Hydrogen in a hard sphere with a cubic field and an electric field

In atomic units and without spin, H = ½p² − 1/r + 20(x⁴ + y⁴ + z⁴ − 3x²y² − 3y²z² − 3z²x²) + 4z in the continuum ball r < 1, with ψ = 0 at its wall. Enclose E, the lowest level with L_z ≡ 0 mod 4 and even parity in y. Levels are counted within that sector.

Bounds are rounded outwards (lower ones and floors down, upper ones up). Gaps come from the printed numbers.

Split off U = 20(x⁴ + y⁴ + z⁴ − 3x²y² − 3y²z² − 3z²x²) + 4z, which is at least −40/3 − 4 = −52/3 in the ball. The rest separates, and local energies bound its first levels:
level | orbital (m) | at least | with U = −52/3
1 | 1s | 2.37 | −14.97
2 | 2p (0) | 8.22 | −9.12
3 | 3d (0) | 14.96 | −2.38
4 | 2s | 16.57 | −0.77
5 | 4f (0) | 22.89 | 5.55
6 | 3p (0) | 27.47 | 10.13
7 | 5g (0) | 32.03 | 14.69

Try f = (1 − r)Y(0, 0), where Y(ℓ, m) are normalized spherical harmonics with Condon–Shortley signs, taken real and going as cos mφ.
  (x⁴ + y⁴ + z⁴ − 3x²y² − 3y²z² − 3z²x²)Y(0, 0) = r⁴[(√35/21)Y(4, 4) + (1/3)Y(4, 0)], and ⟨r⁴⟩ = 5/42.
  zY(0, 0) = r[(√3/3)Y(1, 0)], and ⟨r⟩ = 1/2.
With ⟨½p²⟩ = 5 and ⟨1/r⟩ = 5/2, E ≤ 5 − 2.5 ≤ 2.50, and the variance is 7.938. Temple's bound E ≥ ⟨H⟩ − variance/(ρ − ⟨H⟩) needs a floor ρ under level 2 but above ⟨H⟩, and −9.12 is too low.

To raise it, replace U by sU − (52/3)(1 − s), so that every level rises with s. A floor ρ for one level then stays valid at larger s. There, each negative root of (H − ρ)v = μ(H − ρ)²v in a basis gives a floor ρ + 1/μ for one of the levels below (Lehmann). With 184 polynomials, and each s chosen beforehand from their Ritz values:
s | floor used | new floors, from level 1 | seconds, given the matrices
0.2 | 14.69 for level 7 | −11.51, −5.66, 1.34, 2.69, 9.20, 13.60 | 0.02
0.4 | 13.60 for level 6 | −8.08, −2.21, 5.02, 6.12, 12.80 | 0.01
0.75 | 12.80 for level 5 | −2.13, 3.79, 11.40, 12.07 | 0.01
1 | 11.40 for level 3 | 2.08, 8.06 | 0.01
With ρ = 8.06 as the floor for level 2, the single function f gives E ≥ 2.500 − 7.938/5.56 ≥ 1.0. Four orthogonal functions, each normalized, do better:
function | row of H | row of H² | coefficient
(1 − r)Y(0, 0) | 2.500, 1.323, 1.234, 1.247 | 14.188, 44.722, 15.122, 57.739 | 50
(1 − r)(r − 1/2)Y(0, 0) | 1.323, 17.500, 0.816, 1.885 | 44.722, 456.704, 26.944, 137.243 | −5
r(1 − r)Y(1, 0) | 1.234, 0.816, 8.750, 0 | 15.122, 26.944, 118.361, 10.288 | −1
r⁴(1 − r)Y(4, 0) | 1.247, 1.885, 0, 39.061 | 57.739, 137.243, 10.288, 2452.406 | −1
That mixture has ⟨H⟩ ≈ 5852.721/2527 ≈ 2.316, ⟨H²⟩ ≈ 21473.713/2527 ≈ 8.498 and variance 3.13, so 1.77 ≤ E ≤ 2.32.

Lehmann's lower bound is Temple's for the best mixture. Here it and Ritz's upper bound use polynomials in r, x, y and z that vanish at the wall, and Δ ≈ 5.98 is the distance to level 2.
degree | functions | Lehmann from 8.06 | Ritz | gap/Δ | seconds, given the matrices
1 | 1 | 1.0 | 2.6 | 0.27 | 0.003
2 | 3 | 1.68 | 2.18 | 0.084 | 0.003
3 | 6 | 1.80 | 2.15 | 0.059 | 0.003
4 | 10 | 1.82 | 2.15 | 0.055 | 0.003
5 | 16 | 1.95 | 2.10 | 0.025 | 0.004
7 | 34 | 2.0783 | 2.0811 | 4.7e-4 | 0.005
9 | 61 | 2.07999 | 2.08093 | 1.6e-4 | 0.007
11 | 100 | 2.0808866 | 2.0808963 | 1.6e-6 | 0.01
14 | 184 | 2.08089584 | 2.08089597 | 2.2e-8 | 0.02
The first floor, −9.12, is below E itself.

The best function has ⟨x⁴ + y⁴ + z⁴ − 3x²y² − 3y²z² − 3z²x²⟩ ≈ −0.00650 (f has 0) and ⟨z⟩ ≈ −0.115 (f has 0), and its largest weights are 0.9595 on Y(0, 0), 0.0380 on Y(1, 0), 0.0012 on Y(4, 0), 7.6e-4 on Y(4, 4) and 2.7e-4 on Y(2, 0) (uncertified).

Scaling the applied fields:
factor | steps in s | level 2's floor before | after | lower | upper
0.1 | 1 | 6.48 | 8.22 | 2.3710 | 2.3711
0.3 | 1 | 3.02 | 8.20 | 2.3476 | 2.3477
0.7 | 3 | −3.92 | 8.13 | 2.2306 | 2.2307
1 | 4 | −9.12 | 8.06 | 2.0808 | 2.0809
1.3 | 5 | −14.32 | 7.98 | 1.8771 | 1.8772